Matching powers in a factorization for a well with exponential walls

(a) A particle on the line has H = −d²/dx² + V with V = (1/4)e^(−4x) + (1/2)e^(−3x) − (3/4)e^(−2x) − 2e^(−x) − (3/2)e^x + (9/4)e^(2x) (ħ²/2m = 1). E₀ is its lowest energy. Choose the factorization so as to cancel as much of V as possible. Does it give E₀ exactly?
(b) As in (a), with V = (1/4)e^(−4x) + (3/2)e^(−3x) + (5/4)e^(−2x) − 3e^(−x) − (3/2)e^x + (9/4)e^(2x).
(c) As in (a), with V = (1/4)e^(−4x) + 2e^(−3x) + 3e^(−2x) − (7/2)e^(−x) − (3/2)e^x + (9/4)e^(2x).

Bounds are rounded outwards (lower ones down, upper ones up). Percentages come from the rounded numbers as printed.

(a) Put y = e^(−x) > 0, so that y′ = −y and V = y⁴/4 + y³/2 − 3y²/4 − 2y − 3/(2y) + 9/(4y²).

For real W(x), integrating ‖ψ′ + Wψ‖² by parts gives H = A†A + U, with A = d/dx + W and U = V + W′ − W². As A†A ≥ 0, E₀ ≥ inf U, and a number lies under U if the difference can be written with no negative term. Take W = ay² + by + k + s/y, and cancel the coefficients in U of
  y⁴: 1/4 − a² = 0, take a = −1/2
  y³: 1/2 − 2ab = b + 1/2 = 0, so b = −1/2
  y²: −2ak − b² − 2a − 3/4 = k = 0, so k = 0
  y: −2as − 2bk − b − 2 = s − 3/2 = 0, so s = 3/2

With W = −y²/2 − y/2 + 3/(2y),
  W′ = y² + y/2 + 3/(2y) and W² = y⁴/4 + y³/2 + y²/4 − 3y/2 − 3/2 + 9/(4y²)
  U = 3/2
is constant. A annihilates χ = exp(−∫W), and W runs from −∞ to ∞, so χ decays at both ends. So E₀ = 3/2 exactly.

For comparison: take ψ = φ = y⁴ e^(−10y/3), so that ψ′/φ = 10y/3 − 4. Averaging over the normalized φ², ⟨yⁿ⁺¹⟩/⟨yⁿ⟩ = 3(n + 8)/20, so ⟨1/y²⟩ = 200/189, ⟨1/y⟩ = 20/21, ⟨y⟩ = 6/5, ⟨y²⟩ = 81/50, ⟨y³⟩ = 243/100 and ⟨y⁴⟩ = 8019/2000. Then
  kinetic = ⟨100y²/9 − 80y/3 + 16⟩ = 18 − 32 + 16 = 2
  potential = ⟨y⁴/4 + y³/2 − 3y²/4 − 2y − 3/(2y) + 9/(4y²)⟩ = 8019/8000 + 243/200 − 243/200 − 12/5 − 10/7 + 50/21 = −74801/168000
and E₀ ≤ 2 − 74801/168000 < 1.555. That is too high by 1.6% of the zero-point energy (3.38).

(b) Put y = e^(−x) > 0, so that y′ = −y and V = y⁴/4 + 3y³/2 + 5y²/4 − 3y − 3/(2y) + 9/(4y²).

Take W = ay² + by + k + s/y, and cancel the coefficients in U of
  y⁴: 1/4 − a² = 0, take a = −1/2
  y³: 3/2 − 2ab = b + 3/2 = 0, so b = −3/2
  y²: −2ak − b² − 2a + 5/4 = k = 0, so k = 0
  y: −2as − 2bk − b − 3 = s − 3/2 = 0, so s = 3/2

With W = −y²/2 − 3y/2 + 3/(2y),
  W′ = y² + 3y/2 + 3/(2y) and W² = y⁴/4 + 3y³/2 + 9y²/4 − 3y/2 − 9/2 + 9/(4y²)
  U = 9/2
is constant. A annihilates χ = exp(−∫W), and W runs from −∞ to ∞, so χ decays at both ends. So E₀ = 9/2 exactly.

For comparison: take ψ = φ = y^(9/2) e^(−5y), so that ψ′/φ = 5y − 9/2. Averaging over the normalized φ², ⟨yⁿ⁺¹⟩/⟨yⁿ⟩ = (n + 9)/10, so ⟨1/y²⟩ = 25/14, ⟨1/y⟩ = 5/4, ⟨y⟩ = 9/10, ⟨y²⟩ = 9/10, ⟨y³⟩ = 99/100 and ⟨y⁴⟩ = 297/250. Then
  kinetic = ⟨25y² − 45y + 81/4⟩ = 45/2 − 81/2 + 81/4 = 9/4
  potential = ⟨y⁴/4 + 3y³/2 + 5y²/4 − 3y − 3/(2y) + 9/(4y²)⟩ = 297/1000 + 297/200 + 9/8 − 27/10 − 15/8 + 225/56 = 16449/7000
and E₀ ≤ 9/4 + 16449/7000 = 32199/7000 < 4.600. That is too high by 2.6% of the zero-point energy (3.83).

(c) Put y = e^(−x) > 0, so that y′ = −y and V = y⁴/4 + 2y³ + 3y² − 7y/2 − 3/(2y) + 9/(4y²).

Take W = ay² + by + k + s/y, and cancel the coefficients in U of
  y⁴: 1/4 − a² = 0, take a = −1/2
  y³: 2 − 2ab = b + 2 = 0, so b = −2
  y²: −2ak − b² − 2a + 3 = k = 0, so k = 0
  y: −2as − 2bk − b − 7/2 = s − 3/2 = 0, so s = 3/2

With W = −y²/2 − 2y + 3/(2y),
  W′ = y² + 2y + 3/(2y) and W² = y⁴/4 + 2y³ + 4y² − 3y/2 − 6 + 9/(4y²)
  U = 6
is constant. A annihilates χ = exp(−∫W), and W runs from −∞ to ∞, so χ decays at both ends. So E₀ = 6 exactly.

For comparison: take ψ = φ = y⁵ e^(−6y), so that ψ′/φ = 6y − 5. Averaging over the normalized φ², ⟨yⁿ⁺¹⟩/⟨yⁿ⟩ = (n + 10)/12, so ⟨1/y²⟩ = 2, ⟨1/y⟩ = 4/3, ⟨y⟩ = 5/6, ⟨y²⟩ = 55/72, ⟨y³⟩ = 55/72 and ⟨y⁴⟩ = 715/864. Then
  kinetic = ⟨36y² − 60y + 25⟩ = 55/2 − 50 + 25 = 5/2
  potential = ⟨y⁴/4 + 2y³ + 3y² − 7y/2 − 3/(2y) + 9/(4y²)⟩ = 715/3456 + 55/36 + 55/24 − 35/12 − 2 + 9/2 = 12475/3456
and E₀ ≤ 5/2 + 12475/3456 = 21115/3456 < 6.11. That is too high by 2.7% of the zero-point energy (4.12).